Using the spin of an open shell in a 2-RDM bound: 9 electrons in 7 orbitals of NC···H···N=CH₂ with H1 1.46 Å from C2 and 1.14 Å from N4

The reacting complex NC···H···N=CH₂, with H1 1.46 Å from C2 and 1.14 Å from N4, in a straight line. Bond lengths in Å: C5–H6 1.10. We keep 9 electrons in 7 localized ROHF/6-31G* orbitals of the doublet, and freeze the other 20. Filled in the mean field: 1 = sp(N4), 2 = σ(C5–H6), 3 = sp(N3), 4 = σ(H1–C2). Half filled: 5 = sp(C2) + p(N4). Empty: 6 = σ*(C5–H6), 7 = σ*(C2–H1–N4).

H = Σ h_pq E_pq + ½ Σ (pq|rs)(E_pq E_rs − δ_qr E_ps), where E_pq = a_p†a_q + b_p†b_q, and a and b annihilate up and down electrons. Our bounds are for this finite model, defined by these rounded integrals, with h_pq = h_qp, (pq|rs) = (qp|rs) = (rs|pq) and all others zero. Repulsion integrals under 15 were replaced by their mean field. All energies are in millihartree.
h11 = −3605, h22 = −2947, h33 = −2456, h44 = −3063, h55 = −3045, h66 = −1992, h77 = −2549, h12 = 5, h13 = −13, h14 = −188, h15 = 104, h17 = −117, h23 = −4, h24 = −71, h25 = 138, h26 = −120, h27 = −15, h34 = 21, h35 = 38, h37 = −24, h45 = 172, h46 = 56, h47 = 128, h56 = −98, h57 = 30, h67 = −40
(11|11) = 757, (11|22) = 261, (11|33) = 143, (11|44) = 351, (11|55) = 561, (11|66) = 260, (11|77) = 538, (22|22) = 688, (22|33) = 115, (22|44) = 205, (22|55) = 295, (22|66) = 635, (22|77) = 241, (33|33) = 755, (33|44) = 236, (33|55) = 153, (33|66) = 114, (33|77) = 196, (44|44) = 572, (44|55) = 332, (44|66) = 199, (44|77) = 526, (55|55) = 546, (55|66) = 293, (55|77) = 445, (66|66) = 641, (66|77) = 235, (77|77) = 663
(14|14) = 25, (15|15) = 85, (17|17) = 83, (25|25) = 24, (26|26) = 150, (45|45) = 69, (47|47) = 104, (56|56) = 21, (57|57) = 62
(11|14) = 32, (11|17) = 121, (11|24) = 19, (11|25) = −56, (11|26) = 28, (11|35) = −26, (11|45) = −102, (11|46) = −20, (11|47) = −60, (11|56) = 64, (11|57) = −66, (11|67) = −15, (22|17) = 16, (22|24) = −17, (22|25) = 62, (22|26) = 25, (22|45) = −38, (22|47) = −15, (22|56) = −36, (22|57) = −29, (33|15) = −17, (33|17) = −17, (33|35) = 39, (33|37) = 24, (33|45) = 41, (33|47) = 29, (33|57) = 31, (44|15) = −54, (44|17) = −55, (44|25) = −19, (44|45) = 76, (44|56) = 20, (44|57) = 72, (55|15) = 24, (55|17) = 69, (55|24) = 15, (55|25) = −51, (55|26) = 29, (55|27) = 15, (55|35) = −24, (55|45) = −82, (55|46) = −16, (55|47) = −15, (55|56) = 53, (55|57) = −75, (66|17) = 18, (66|24) = −16, (66|25) = 57, (66|45) = −38, (66|56) = −41, (66|57) = −30, (77|14) = 54, (77|15) = −71, (77|17) = −18, (77|25) = −36, (77|26) = 17, (77|35) = −17, (77|37) = −16, (77|47) = −85, (77|56) = 39, (77|57) = 25
(14|15) = −32, (14|45) = −16, (14|47) = −38, (15|16) = 18, (15|45) = −15, (17|45) = −35, (17|47) = 18, (17|57) = −51, (25|26) = −19, (25|56) = −18, (26|56) = 29, (45|47) = 46, (45|57) = 49

How cheaply can we narrow the window on the energy E of the lowest doublet, and how much comes from its spin alone? The variational 2-RDM (two-electron reduced density matrix) lower bound, or bootstrap, is a semidefinite program. Its unknowns are the one- and two-body moments (expectation values), and it minimizes ⟨H⟩ under conditions that the true state meets. The moments that it finds, the minimizer, need not be those of any state. They can be taken real, and averaged over spin rotations. For an open shell, averaging over rotations makes the program smaller but the bound weaker. We start with the sum rules ⟨N⟩ = 9, ⟨E_pq N⟩ = 9⟨E_pq⟩ and ⟨S²⟩ = ¾, and with ⟨O†O⟩ ≥ 0 for every O that removes two electrons (the P condition), adds two (Q) or moves one (G). Our plan from the start is to take the state with Sz = S in place of the average over rotations. In the first step we compare that with some cheap conditions, and then we set a target for the gap. At each later step we try further conditions, going on to larger ones, up to a limit, if none gains much. We shortlist them by their results, and from that list keep the cheapest that meets the target, or else the cheapest that gains at least nine tenths as much as the best.

For orbital 1, say, α1 = a1†a1, β1 = b1†b1, α1′ = 1 − α1, n1 = E11, m1 = 2 − n1, q1 = n1 − 1, S1 is its spin, and s1 and d1 project on single and double occupation. A configuration lists the number of electrons in each orbital. The upper bound comes from a truncated configuration-interaction (CI) trial state, here multireference CISD (up to two electrons moved from 2222100, 2022120 or 2221200), at −16749.898. Its main configurations, with their weights rounded down, are 2222100 96.9%, 2022120 0.67%, 2221200 0.63%, 2221101 0.56%, 2220102 0.31%, 1221201 0.22%. We build several such states with the help of full CI, which is affordable here, and pick one with a small error. Full CI also guides the search, by showing how much is left to gain. Numbers are computed in floating point unless they are called proved. Proved bounds are rounded outwards. Unproved energies and gains can be off by 1 in their last digit, as we round them so that they add up. Working uses the printed numbers, an expectation value given without working uses the unrounded moments, and a 0 may be a small number rounded.

Step 1. P, Q and G give −16755.600, which leaves a gap of 5.702. We show a few of the moments, rounded, in units of 10⁻⁴. We mostly pick ones that differ a lot from the trial state's, or that a test below depends on.
moment | meaning | trial state | minimizer
d7 | σ*(C2–H1–N4) doubly occupied | 48 | 89
q5 | excess electrons in orbital 5 | 104 | 207
n6n7 | electrons in σ*(C5–H6) times electrons in σ*(C2–H1–N4) | 3 | 146
S2·S4 | spin correlation of σ(C5–H6) and σ(H1–C2) | 0 | 12
S2·S5 | spin correlation of σ(C5–H6) and orbital 5 | −5 | 20
S5·S6 | spin correlation of orbital 5 and σ*(C5–H6) | −3 | 9
E71² | a pair from sp(N4) to σ*(C2–H1–N4) | −647 | −953
Against the trial state, the minimizer changes the terms of H that move no electrons by +8.01. Among the others, it saves most on moving a pair from sp(N4) to σ*(C2–H1–N4) (−2.54), then a pair from σ(H1–C2) to σ*(C2–H1–N4) (−1.91), then an electron from σ(H1–C2) to σ*(C2–H1–N4) (−1.91).

In this step we search separately for inequalities that involve the total spin, and reserve up to two numbered tests for them, even if other kinds of test promise more. To find the other numbered tests, we scan thousands of simple inequalities and equations at the minimizer, and pick a few that it breaks, favouring short ones with a large estimated gain.

(1) Let T = S2 + S6, the spin of σ(C5–H6) and σ*(C5–H6), and R = S − T. They must couple to spin ½, so T·S = ½(S² + T² − R²) is 0 if T² = 0, and otherwise has these ranges: T² = ¾, −¼ to ¾; T² = 2, −½ to 1. So T² − T·S ≥ 0.
⟨T·R⟩ = ⟨S1·S2 + S2·S3 + S2·S4 + S2·S5 + S2·S7 + S1·S6 + S3·S6 + S4·S6 + S5·S6 + S6·S7⟩ = 4 + 0 + 12 + 20 + (−2) + 2 + 0 + 9 + 9 + 3 = 57
With T·S = T² + T·R, ⟨T² − T·S⟩ = ⟨−T·R⟩ = −57, which is impossible. The trial state gives 8.4.

(2) While σ(C5–H6) holds one electron, the other orbitals have spin 0 or 1, to make ½ in all. Then S2·S = ½(S² + S2² − (S − S2)²) is ¾ or −¼. So S2·S ≤ ¾ s2.
⟨S2·S⟩ = ⟨¾ s2 + S1·S2 + S2·S3 + S2·S4 + S2·S5 + S2·S6 + S2·S7⟩ = ¾(15) + 4 + 0 + 12 + 20 + 4 + (−2) ≈ 49
⟨¾ s2 − S2·S⟩ = ¾(15) − 49 ≈ −38, which is impossible. The trial state gives 3.

(3) W = S5·S7 − 2 S4·S7 vanishes unless σ*(C2–H1–N4) has an unpaired electron. If only orbital 5 has one too, W ≥ −¾, and if only 4 has, W ≥ −½. If both have, W is −¼ in the quartet and ¼ ± ½√7 in the doublets. So, rounding down, W ≥ −(9/8) s7.
⟨(9/8) s7 + S5·S7 − 2 S4·S7⟩ = (9/8)(36) + (−52) − 2(20) = −51.5, which is impossible. The trial state gives 44. Mixing in 51.5/95.5 ≈ 54% of the trial state would repair it, so alone it can close at most that much of the gap.

Erdahl's T1 condition is ⟨O†O + OO†⟩ ≥ 0 for any sum O of products of three annihilators. The three-body terms cancel. T2 is like T1, but for products of a creator followed by two annihilators. Braces limit O to some orbitals. Three sets in braces give the orbitals for each of O's three factors. We can ask that a few orbitals have a positive reduced density matrix, with only the electron numbers and spins that the other orbitals can complete. Its higher moments are new unknowns, shared with any other condition on those orbitals.
A condition's cost is its number of Lagrange multipliers: one for an equation or inequality, and r(r + 1)/2 for each spin block with r rows, which makes 3724 for P, Q and G. Its least eigenvalue is that of its matrix at the current minimizer, in the moments' units, with a row for each distinct product of operators. Its gain is the rise in the bound when we add it and solve again. A density matrix has a row for each allowed state. Higher moments are chosen to make the least eigenvalue as large as possible, even where kept conditions share them.
Instead of averaging over rotations, we can take the member |ψ⟩ of the multiplet with Sz = S. Its up and down moments are then separate unknowns, the sum rules say that N↑ − 5, N↓ − 4 and S₊ = Σ a_p†b_p annihilate it, and each block has one change in Sz instead of one spin.
To search for good orbitals for a type of condition, we estimate the gains of many choices, solve with up to three of the most promising, and list the best. Other candidates may just take the orbitals of a numbered test. In all we solve with 17 conditions, and list 11.
condition | cost | least eigenvalue | gain
(3) alone | 1 | – | 0.326
(2) alone | 1 | – | 0.205
(1) alone | 1 | – | 0.589
(2) for every choice of orbitals | 7 | – | 0.787
(1) for every choice of orbitals | 21 | – | 0.795
(3) for every choice of orbitals | 210 | – | 0.374
density matrices of {1,4,7}, {1,5,7}, {2,5,6} and {4,5,7} | 416 | −3.9 | 3.023
T2 on {1,4,7}†{5,7}{1,4,7} | 681 | −39 | 1.630
T1 on {1,2,5}{4,5,6}{5,6,7} | 861 | −38 | 2.131
T1 on {1,2,4,5,7} | 875 | −39 | 3.011
P, Q and G for Sz = S | 10675 | – | 4.503
Taking Sz = S gains most in this table, but we put a low cap on the others' cost. Adding all of T1 instead would gain 4.251 at a cost of 6958. As planned, we take Sz = S from now on, and the gap falls to 1.199. We set a target of 0.2.

Step 2.
moment | meaning | trial state | minimizer
m1n7 | holes in sp(N4) times electrons in σ*(C2–H1–N4) | 79 | 109
n6n7 | electrons in σ*(C5–H6) times electrons in σ*(C2–H1–N4) | 3 | 92
α5 − β5 | spin density of orbital 5 | 9788 | 9769
α6 − β6 | spin density of σ*(C5–H6) | 10 | 20
E71² | a pair from sp(N4) to σ*(C2–H1–N4) | −647 | −722

The negative eigenvalues of the whole T1 matrix, over spin orbitals, add up to −292 in those units, with most weight on products of the orbitals 147 (11%), 256 (10%), 157 (8%) and 457 (7%). Those of T2 add up to −1497, led by 7†47 (4%), 7†57 (3%), 4†17 (3%) and 5†47 (3%).

(4) This tests the amplitude for moving an electron from σ(H1–C2) to σ*(C2–H1–N4) with the T1 operators u = b1a4b7, v = b1b4a7 and w = b1a7b7, writing (u,v) for ⟨u†v + vu†⟩.
(u,u) = ⟨β1α4β7 + β1′α4′β7′⟩ = ⟨β7 + β1′α4′ − β1′β7 − α4′β7⟩ = 73 + 6 − 34 − 37 = 8
(v,v) = ⟨β1β4α7 + β1′β4′α7′⟩ = ⟨α7 + β1′β4′ − β1′α7 − β4′α7⟩ = 127 + 19 − 28 − 105 = 13
(w,w) = ⟨β1α7β7 + β1′α7′β7′⟩ = ⟨β1′ − β1′α7 − β1′β7 + α7β7⟩ = 45 − 28 − 34 + 54 = 37
(u,v) = ⟨−a4†b7†b4a7⟩ = 12
(u,w) = ⟨−a7†a4β1′ + a7†a4β7⟩ = −4 + 22 = 18
(v,w) = ⟨b7†b4β1′ − b7†b4α7⟩ = −6 − (−15) = 9
For O = 3u − 2v − w, (O,O) = 9(8) + 4(13) + 37 − 12(12) − 6(18) + 4(9) = −55, which is impossible. The trial state gives 14.2. So alone it can close at most 55/69.2 ≈ 79% of the gap.

(5) In a doublet, the spins of sp(N4) and σ(H1–C2) are correlated equally along every axis, since S1·S4 − 3 S1z S4z has spin 2, which can't couple ½ to ½.
⟨S1·S4 − 3 S1z S4z⟩ = ⟨−½ α1′α4′ + ½ β1′α4′ + ½ α1′β4′ − a1†b4†b1a4 − ½ β1′β4′⟩ = −½(4) + ½(6) + ½(18) − 3 − ½(19) = −2.5, which is impossible.

T2′ extends T2 by letting each of its two squares add its own single annihilators, on any of the same orbitals, to O. Spin-resolved P, Q and G count only the part of O|ψ⟩ whose spin equals its Sz = M ≥ 0. With O′ = [S₊, O] and O″ = [S₊, O′], its squared norm is ⟨O†O⟩ − ⟨O′†O′⟩/(2M + 2) + ⟨O″†O″⟩/(2(2M + 2)(2M + 3)). The quadrupole sum rules say that all two-body operators of spin 2 have zero expectation in a doublet.
We solve with 14 conditions, and list 10.
condition | cost | least eigenvalue | gain
(4) alone | 1 | – | 0.046
T1 on {1}{7}{4,7} | 22 | −4.4 | 0.060
T2′ on {1,2} | 216 | 5.2 | 0.000
density matrix of {1,4,7} | 218 | – | 0.247
quadrupole sum rules | 231 | – | 0.134
T1 on {1,4,5,7} | 620 | −13 | 0.460
density matrices of {1,4,5}, {1,4,7} and {2,5,6} | 654 | – | 0.405
spin-resolved P | 1456 | −8.9 | 0.036
spin-resolved Q | 1456 | −3.3 | 0.052
spin-resolved G | 6076 | −10 | 0.284
We keep T1 on {1,4,5,7}, and the gap falls to 0.739.

Step 3. The unit is now 10⁻⁵.
moment | meaning | trial state | minimizer
m2n6 | holes in σ(C5–H6) times electrons in σ*(C5–H6) | 2978 | 3073
n6n7 | electrons in σ*(C5–H6) times electrons in σ*(C2–H1–N4) | 31 | 894
α4 − β4 | spin density of σ(H1–C2) | 1279 | 1331
α5 − β5 | spin density of orbital 5 | 97883 | 97749
E51E61 | electrons from sp(N4) to orbital 5 and from sp(N4) to σ*(C5–H6) | −1067 | −1961

The negative eigenvalues of T1 add up to −1777, led by 256 (9%), 246 (9%), 247 (7%) and 157 (6%). Those of T2 add up to −10193, led by 6†26 (4%), 2†26 (3%), 5†26 (2%) and 7†26 (2%).

(6) This tests the amplitude for moving an electron from σ(C5–H6) to orbital 5 with the T1 operators u = a2b2b6, v = b2a5b6, w = a2b4b6 and x = a2b5b6.
(u,u) = ⟨α2β2β6 + α2′β2′β6′⟩ = ⟨β6 + α2′β2′ − α2′β6 − β2′β6⟩ = 23
(v,v) = ⟨β2α5β6 + β2′α5′β6′⟩ = ⟨β2′ − β2′α5 − β2′β6 + α5β6⟩ = 67
(w,w) = ⟨α2β4β6 + α2′β4′β6′⟩ = ⟨β6 + α2′β4′ − α2′β6 − β4′β6⟩ = 50
(x,x) = ⟨α2β5β6 + α2′β5′β6′⟩ = ⟨α2′ − α2′β5 − α2′β6 + β5β6⟩ = 41
(u,v) = ⟨a5†a2β2′ − a5†a2β6⟩ = −44
(u,w) = ⟨−b4†b2α2′ + b4†b2β6⟩ = 28
(u,x) = ⟨−b5†b2α2′ + b5†b2β6⟩ = 11
(v,w) = ⟨−a5†b2†b4a2⟩ = 1
(v,x) = ⟨−a2†b5†b2a5⟩ = −42
(w,x) = ⟨−b5†b4α2′ + b5†b4β6⟩ = 6
For O = 3u + 2v − w + x, (O,O) = 9(23) + 4(67) + 50 + 41 + 12(−44) − 6(28) + 6(11) − 4(1) + 4(−42) − 2(6) = −248, which is impossible. The trial state gives 41.

(7) In a doublet, the spins of σ(C5–H6) and σ*(C5–H6) are correlated equally along every axis, since 3 S2z S6z − S2·S6 has spin 2, which can't couple ½ to ½.
⟨3 S2z S6z − S2·S6⟩ = ⟨−½ α2′α6 + ½ β2′α6 + ½ α2′β6 + a2†b6†b2a6 − ½ β2′β6⟩ = −3, which is impossible.

We solve with 16 conditions, and list 12.
condition | cost | least eigenvalue | gain
(6) with any coefficients | 10 | −17 | 0.006
T1 on {2}{6}{2,4,5} | 62 | −20 | 0.009
T2′ on {1,2} | 216 | 40 | 0.000
density matrix of {1,5,7} | 218 | – | 0.116
T1 on {6}{2,6}{1,2,4,5} | 222 | −27 | 0.021
quadrupole sum rules | 231 | – | 0.080
T1 on {1,2,5,6} | 620 | −39 | 0.053
density matrices of {1,5,7}, {2,5,6} and {2,6,7} | 654 | – | 0.261
density matrices of {1,4,5}, {1,4,7} and {2,5,6} | 654 | – | 0.161
spin-resolved Q | 1456 | −26 | 0.035
spin-resolved P | 1456 | −40 | 0.014
spin-resolved G | 6076 | −72 | 0.184
We keep the density matrices of {1,5,7}, {2,5,6} and {2,6,7}, and the gap falls to 0.478.

Step 4.
moment | meaning | trial state | minimizer
m2n7 | holes in σ(C5–H6) times electrons in σ*(C2–H1–N4) | 34 | 185
n6n7 | electrons in σ*(C5–H6) times electrons in σ*(C2–H1–N4) | 31 | 255
α4 − β4 | spin density of σ(H1–C2) | 1279 | 1306
α5 − β5 | spin density of orbital 5 | 97883 | 97789
E62 | an electron from σ(C5–H6) to σ*(C5–H6) | −301 | −321
Against the trial state, the minimizer changes the terms of H that move no electrons by +1.35. Among the others, it saves most on moving an electron from σ(C5–H6) to σ*(C5–H6) (−0.23), then an electron from σ(H1–C2) to σ*(C2–H1–N4) (−0.20), then a pair from σ(H1–C2) to σ*(C2–H1–N4) (−0.19).

The negative eigenvalues of T1 add up to −813, led by 246 (9%), 256 (8%), 147 (7%) and 157 (6%). Those of T2 add up to −4127, led by 7†26 (3%), 7†47 (3%), 4†57 (3%) and 4†17 (3%).

(8) In a doublet, the spins of σ(H1–C2) and orbital 5 are correlated equally along every axis, since S4·S5 − 3 S4z S5z has spin 2, which can't couple ½ to ½.
⟨S4·S5 − 3 S4z S5z⟩ = ⟨½ α4′α5 − ½ β4′α5 − ½ α4′β5 − a4†b5†b4a5 + ½ β4′β5⟩ = ½(549) − ½(1482) − ½(190) − 174 + ½(1452) = −9.5, which is impossible.

We solve with 25 conditions, and list 12. From a long list like this one we also drop some at random, but never the best of all.
condition | cost | least eigenvalue | gain
T1 on {1}{4,7}{1,4,6,7} | 194 | −5.5 | 0.003
density matrix of {4,5,7} | 218 | – | 0.047
quadrupole sum rules | 231 | – | 0.047
density matrices of {1,5,6}, {4,5,7} and {4,6,7} | 654 | – | 0.066
spin-resolved Q | 1456 | −16 | 0.024
spin-resolved P | 1456 | −10 | 0.004
T1 on {1,7}{1,4,5}{4,5,6,7} | 1572 | −34 | 0.081
T2 on {2,4,6,7}†{2,5}{2,6} | 1796 | −20 | 0.011
T2′ on {4,5,7} | 1896 | −12 | 0.007
T1 on {1,4,5,6,7} | 2660 | −51 | 0.129
T1 on {4,6,7}{4,5,6,7}{1,2,5,6,7} | 4694 | −42 | 0.138
spin-resolved G | 6076 | −46 | 0.100
We keep T1 on {1,4,5,6,7}, and the gap falls to 0.349.

Step 5.
moment | meaning | trial state | minimizer
m2n7 | holes in σ(C5–H6) times electrons in σ*(C2–H1–N4) | 34 | 165
n6n7 | electrons in σ*(C5–H6) times electrons in σ*(C2–H1–N4) | 31 | 200
α4 − β4 | spin density of σ(H1–C2) | 1279 | 1307
α5 − β5 | spin density of orbital 5 | 97883 | 97803
E74 | an electron from σ(H1–C2) to σ*(C2–H1–N4) | −344 | −352

The negative eigenvalues of T1 add up to −377, led by 246 (12%), 256 (10%), 557 (10%) and 126 (8%). Those of T2 add up to −2613, led by 4†57 (4%), 7†26 (3%), 7†47 (3%) and 7†57 (3%).

(9) In a doublet, the spins of sp(N4) and orbital 5 are correlated equally along every axis, since 3 S1z S5z − S1·S5 has spin 2, which can't couple ½ to ½.
⟨3 S1z S5z − S1·S5⟩ = ⟨−½ α1′α5 + ½ β1′α5 + ½ α1′β5 + a1†b5†b1a5 − ½ β1′β5⟩ = −½(274.4) + ½(293.4) + ½(158.7) + 4.7 − ½(190.7) = −1.8, which is impossible.

We solve with 15 conditions, and list 12.
condition | cost | least eigenvalue | gain
T2′ on {1,2} | 216 | 30 | 0.000
quadrupole sum rules | 231 | – | 0.038
T1 on {2,4,5,6} | 620 | −7.3 | 0.005
spin-resolved Q | 1456 | −14 | 0.016
spin-resolved P | 1456 | −5.6 | 0.001
T1 on {6,7}{2,4,5,7}{1,2,5,6,7} | 4054 | −21 | 0.045
T1 on {4,6,7}{4,5,6,7}{1,2,5,6,7} | 4694 | −26 | 0.056
spin-resolved G | 6076 | −34 | 0.067
T1 on {1,2,4,5,6,7} | 8610 | −31 | 0.133
T2′ on {1,2,4,5,7}†{4,5}{2,4,5,7} | 9770 | −24 | 0.038
T2′ on {1,4,5,7} | 9912 | −24 | 0.047
T1 on {5,6,7}{2,4,5,6}{1,2,3,4,5,6} | 11318 | −27 | 0.074
We keep T1 on {1,2,4,5,6,7}, and the gap falls to 0.216.

Step 6.
moment | meaning | trial state | minimizer
m2n7 | holes in σ(C5–H6) times electrons in σ*(C2–H1–N4) | 34 | 113
n6n7 | electrons in σ*(C5–H6) times electrons in σ*(C2–H1–N4) | 31 | 120
α4 − β4 | spin density of σ(H1–C2) | 1279 | 1293
α5 − β5 | spin density of orbital 5 | 97883 | 97836
E74² | a pair from σ(H1–C2) to σ*(C2–H1–N4) | −11099 | −11212

The negative eigenvalues of T1 add up to −38, led by 457 (14%), 147 (8%), 236 (8%) and 157 (6%).

(10) In a doublet, the spins of orbital 5 and σ*(C5–H6) are correlated equally along every axis, since 3 S5z S6z − S5·S6 has spin 2, which can't couple ½ to ½.
⟨3 S5z S6z − S5·S6⟩ = ⟨½ α5α6 − ½ β5α6 − ½ α5β6 + a5†b6†b5a6 + ½ β5β6⟩ = ½(755) − ½(120) − ½(708) + 25 + ½(19) = −2, which is impossible.

We solve with 9 conditions, and list 8.
condition | cost | least eigenvalue | gain
density matrix of {4,5,7} | 218 | – | 0.006
quadrupole sum rules | 231 | – | 0.027
spin-resolved Q | 1456 | −8.3 | 0.011
spin-resolved P | 1456 | −0.24 | 0.000
T1 on {5,6}{2,5,7}{1,3,4,6} | 3728 | −1.3 | 0.000
spin-resolved G | 6076 | −13 | 0.036
T1 on {1,3,4,5,6,7} | 8610 | −2.3 | 0.004
T1 on {5,6,7}{2,4,5,6}{1,2,3,4,5,6} | 11318 | −2.3 | 0.002
The last addition has cut the gain of T1 on {5,6,7}{2,4,5,6}{1,2,3,4,5,6} from 0.074 to 0.002. We keep the quadrupole sum rules, and the gap falls to 0.189.

That meets the target. All three spin-resolved conditions and the quadrupole sum rules, in place of our additions, would leave 0.718. Leaving out each addition in turn would lose 0.000, 0.044, 0.000, 0.122 and 0.027. So T1 on {1,4,5,6,7}, the costliest that the target can spare, could now be dropped, which would save 2660 and leave a gap of 0.189. For comparison, P, Q and G for Sz = S would leave 0.252 with all of T1 at a cost of 23016, or 0.040 with all of T2′ at a cost of 276276.

For the conditions that we kept, the Lagrange multipliers write H as a constant plus terms with nonnegative expectation values (a sum-of-squares certificate, too long to print). Rounding them and the trial state, checking in exact arithmetic and rounding the result outwards proves −16750.088 ≤ E ≤ −16749.898.
Evaluating the certificate in the trial state shows where the remaining gap is, rounded so as to add up: 0.001 in P, 0.030 in Q, 0.081 in G, 0.019 in the density matrices of {1,5,7}, {2,5,6} and {2,6,7} and 0.058 in T1 on {1,2,4,5,6,7}. The other conditions have under 0.001 each. Full CI gives −16749.933, so 0.035 of the gap is the trial state's own error.